A waveguide of width 4 with two bulges

x | 0 | 4 | 6 | 9 | 11 | 15 | 19 | 20
ceiling | 4 | 2 | 1 | 5 | 2 | 2 | 6 | 4
floor | 0 | −1 | −2 | −1 | −3 | −2 | −1 | 0

Two hard walls run straight between these heights, and level beyond them. Bound the eigenvalues λₙ of −∇² below the continuum.

Bounds are rounded outwards (lower ones down, upper ones up), and all levels with the potential V are rounded down. Gaps and percentages come from the printed numbers, and those over 300% keep two significant digits.

The continuum's edge is π²/16 = 0.6168503. A cross-section of width w costs at least V = π²/w², so the lowest level of −f″ + Vf is a lower bound. Trial states f(x) times the local transverse ground state instead see W = V + (π²(a² + ab + b²)/3 + (a − b)²/4)/w², where a and b are the floor's and ceiling's slopes. So every level of −f″ + Wf is an upper bound (Born–Huang).

x | w | a, b | Ww²
0 to 4 | 4 to 3 | −1/4, −1/2 | 55π²/48 + 1/64 = 11.32
4 to 6 | 3 | −1/2, −1/2 | 5π²/4 = 12.34
6 to 9 | 3 to 6 | 1/3, 4/3 | 16π²/9 + 1/4 = 17.80
9 to 11 | 6 to 5 | −1, −3/2 | 31π²/12 + 1/16 = 25.56
11 to 15 | 5 to 4 | 1/4, 0 | 49π²/48 + 1/64 = 10.09
15 to 19 | 4 to 7 | 1/4, 1 | 23π²/16 + 9/64 = 14.33
19 to 20 | 7 to 4 | 1, −2 | 2π² + 9/4 = 21.99

At the energy edge − κ², the solution that decays on the left starts with f′/f = κ. By Sturm, a level lies lower exactly if f has a node or ends with f′/f < −κ. In unit steps, integrate with each step's least V at κ = 0.49, and with its largest W at κ = 0. The integration carries unrounded values.

to x | w there | least V | f′/f | largest W | f′/f
1 | 15/4 | 0.617 | 0.490 | 0.805 | 0.177
2 | 7/2 | 0.702 | 0.543 | 0.924 | 0.394
3 | 13/4 | 0.806 | 0.623 | 1.072 | 0.588
4 | 3 | 0.934 | 0.717 | 1.258 | 0.753
5 | 3 | 1.097 | 0.823 | 1.371 | 0.847
6 | 3 | 1.097 | 0.844 | 1.371 | 0.864
7 | 4 | 0.617 | 0.598 | 1.977 | 1.133
8 | 5 | 0.395 | 0.386 | 1.112 | 0.789
9 | 6 | 0.274 | 0.200 | 0.712 | 0.499
10 | 11/2 | 0.274 | 0.078 | 0.845 | 0.486
11 | 5 | 0.326 | 0.024 | 1.022 | 0.591
12 | 19/4 | 0.395 | 0.041 | 0.447 | 0.253
13 | 9/2 | 0.437 | 0.097 | 0.498 | 0.102
14 | 17/4 | 0.487 | 0.186 | 0.559 | 0.039
15 | 4 | 0.546 | 0.295 | 0.631 | 0.051
16 | 19/4 | 0.437 | 0.275 | 0.896 | 0.292
17 | 11/2 | 0.326 | 0.175 | 0.635 | 0.241
18 | 25/4 | 0.253 | 0.038 | 0.474 | 0.072
19 | 7 | 0.201 | −0.142 | 0.367 | −0.187
20 | 4 | 0.201 | −0.387 | 1.374 | 0.499

The first ends above −0.49 with no node, so no level is below 0.3767. The second fails to show binding. These and finer steps give these levels, where with V only the first is a bound:

step | levels with V | with W
1 | 0.3862, 0.4461 | unbound
1/4 | 0.4185, 0.4752 | 0.5982
1/32 | 0.4297, 0.4853 | 0.5803

Cutting off a lead 1.5 widths down with a Robin wall of coefficient κ leaves a tail that costs at least its threshold minus κ². So λₙ is at least the smaller of that and the cut region's n-th level, which finite elements bound by Lehmann–Goerisch. The same functions, with tails that decay at the rate κ, give upper bounds. Binding is the edge minus the upper bound.

n | κ | lower | upper | binding/edge | gap/binding
1 | 0.3125 | 0.519147 | 0.519155 | 15.8% | 0.0082%
2 | 0.1149 | 0.603616 | 0.603635 | 2.14% | 0.14%

Neumann cuts at x = 0 and 20 leave level 3 at or above 0.8066, so exactly two levels lie below the edge. Of the binding energies of the first two, in steps of 1/32, V gives 192% and 1000%, and W gives 37% and nothing.